A four-state model of the dipole moment μ_y of CH₂CHCHCHCHNH, bounded by hand

C₅H₇N is the planar all-trans zigzag CH₂–CH–CH–CH–CH–NH, numbered 1 to 6 in that order. Its chain bonds lie in the yz plane at ±30° to +y, with the even atoms towards +z, and all its angles are 120°, with the zigzag continued by the H on N6. It has C1–C2 = 1.35, C2–C3 = 1.46, C3–C4 = 1.36, C4–C5 = 1.46, C5–N6 = 1.28, C–H = 1.09 and N–H = 1.01 Å. Take the Coulomb Hamiltonian Ĥ of 6 π electrons (38 more are frozen) in 6 orbitals: π₁² π₂² π₃² of Hartree–Fock (RHF) in cc-pVDZ, and the 3 virtual π combinations closest to the STO-3G space. A is the dipole moment μ_y, Σqy over all charges q, about the centre of nuclear charge (in D).

Keep only the RHF determinant Φ and the normalized parts π₃² → π₄² of ĤΦ, π₃ → π₄ of AΦ and π₂ π₃ → π₄ π₅ of ĤΦ. In that order, rounding defines a finite model. With rows separated by semicolons, the energy above Φ's, in 0.01 Eh, is
H = [0, 7, 0, 8; 7, 54, −1, −15; 0, −1, 33, −1; 8, −15, −1, 91],
and A = −1.167 + 0.1B, with
B = [0, 0, 79, 0; 0, −51, 79, 0; 79, 79, −25, 4; 0, 0, 4, −29].
Enclose ⟨B⟩ in the lowest eigenvector ψ of H, whose eigenvalue is E₀. Bounds are rounded outwards.

The bounds on s² and 2sΔ, and the second proof's energy U, are rounded up before they are used. Widths and the percentage come from the printed numbers.

Without its first row and column, H has Gershgorin discs that start at 54 − 1 − 15 = 38, 33 − 1 − 1 = 31 and 91 − 15 − 1 = 75. By interlacing, its second eigenvalue is at least β = 31. The discs of B give −187 ≤ B ≤ 137. A trial vector with mean energy U and variance σ² is within an angle of ψ whose sine s obeys s² ≤ σ²/(σ² + (β − U)²). If B has mean b and variance Δ² in it, splitting ψ along and across it gives b − 2sΔ − s²(b + 187) ≤ ⟨B⟩ ≤ b + 2sΔ + s²(137 − b).

Φ itself has U = b = 0, σ² = 7² + 8² = 113 and Δ² = 79² = 6241. So s² ≤ 113/(113 + 31²) ≈ 0.106, 2sΔ ≤ 51.5, and ⟨B⟩ lies in [−72, 67].

First-order perturbation theory gives (1, −7/54, 0/33, −8/91), and 20 times that rounds to v = (20, −3, 0, −2). Then v·v = 413, Hv = (−37, 8, 5, 23) and Bv = (0, 153, 1335, 58), so U = −810/413 ≈ −1.961259, σ² = 1987/413 − U² ≈ 0.96460, b = −575/413 ≈ −1.392 and Δ² = 1808998/413 − b² ≈ 4378. So s² ≤ 0.96460/(0.96460 + 32.961²) ≈ 0.000888, 2sΔ ≤ 3.95, and ⟨B⟩ lies in [−5.6, 2.7].

Correcting each entry but the first by its residual over H_ii − U gives (20, −3 − 2.1/56, −5/35, −2 − 19.1/93), and 5 times that rounds to v = (100, −15, −1, −11). Then v·v = 10347, Hv = (−193, 56, −7, 25) and Bv = (−79, 686, 6696, 315), so U = −20408/10347 ≈ −1.9723591, σ² = 41059/10347 − U² ≈ 0.078003, b = −28351/10347 ≈ −2.740 and Δ² = 45412478/10347 − b² ≈ 4381. So s² ≤ 0.078003/(0.078003 + 32.972²) ≈ 7.18×10⁻⁵, 2sΔ ≤ 1.13, and ⟨B⟩ lies in [−3.9, −1.5].

A second proof needs no gap. If H + λB − L is positive, its mean in ψ gives λ⟨B⟩ ≥ L − E₀ ≥ L − U, with U = −1.9723 from the last v. Each L is just under the lowest eigenvalue of H + λB, found numerically, at the best of 12 round λ of each sign. For λ = 0.005 and L = −1.9896 that matrix is [1.9896, 7, 0.395, 8; 7, 55.7346, −0.605, −15; 0.395, −0.605, 34.8646, −0.98; 8, −15, −0.98, 92.8446]. Eliminating from the last row up, exactly but shown rounded, leaves [1.30028, 8.29248, 0.47944; 8.29248, 53.3112, −0.76333; 0.47944, −0.76333, 34.85426], then [1.29368, 8.30298; 8.30298, 53.29448], and finally 1.29368 − 8.30298²/53.29448 ≈ 0.0001. All pivots are positive, so ⟨B⟩ ≥ (−1.9896 + 1.9723)/0.005 = −3.46.

For λ = −0.005 and L = −1.9645 that matrix is [1.9645, 7, −0.395, 8; 7, 56.2195, −1.395, −15; −0.395, −1.395, 35.0895, −1.02; 8, −15, −1.02, 93.1095]. Eliminating from the last row up, exactly but shown rounded, leaves [1.27714, 8.28881, −0.30736; 8.28881, 53.80299, −1.55932; −0.30736, −1.55932, 35.07833], then [1.27444, 8.27514; 8.27514, 53.73367], and finally 1.27444 − 8.27514²/53.73367 ≈ 5×10⁻⁵. All pivots are positive, so ⟨B⟩ ≤ (−1.9645 + 1.9723)/(−0.005) = −1.56.

The second proof's interval is 1.3 times narrower than the first proof's best. Together they put ⟨B⟩ in [−3.46, −1.56], and this model's ⟨A⟩ in [−1.513, −1.323] D. Diagonalization (uncertified) gives E₀ = −1.9739, a second eigenvalue of 32.9 against β = 31, and ⟨B⟩ = −2.502, of whose size the width is 76%. With all ¹A′ states of these orbitals, ⟨A⟩ would be −0.68; the bounds cover neither the truncation nor the rounding.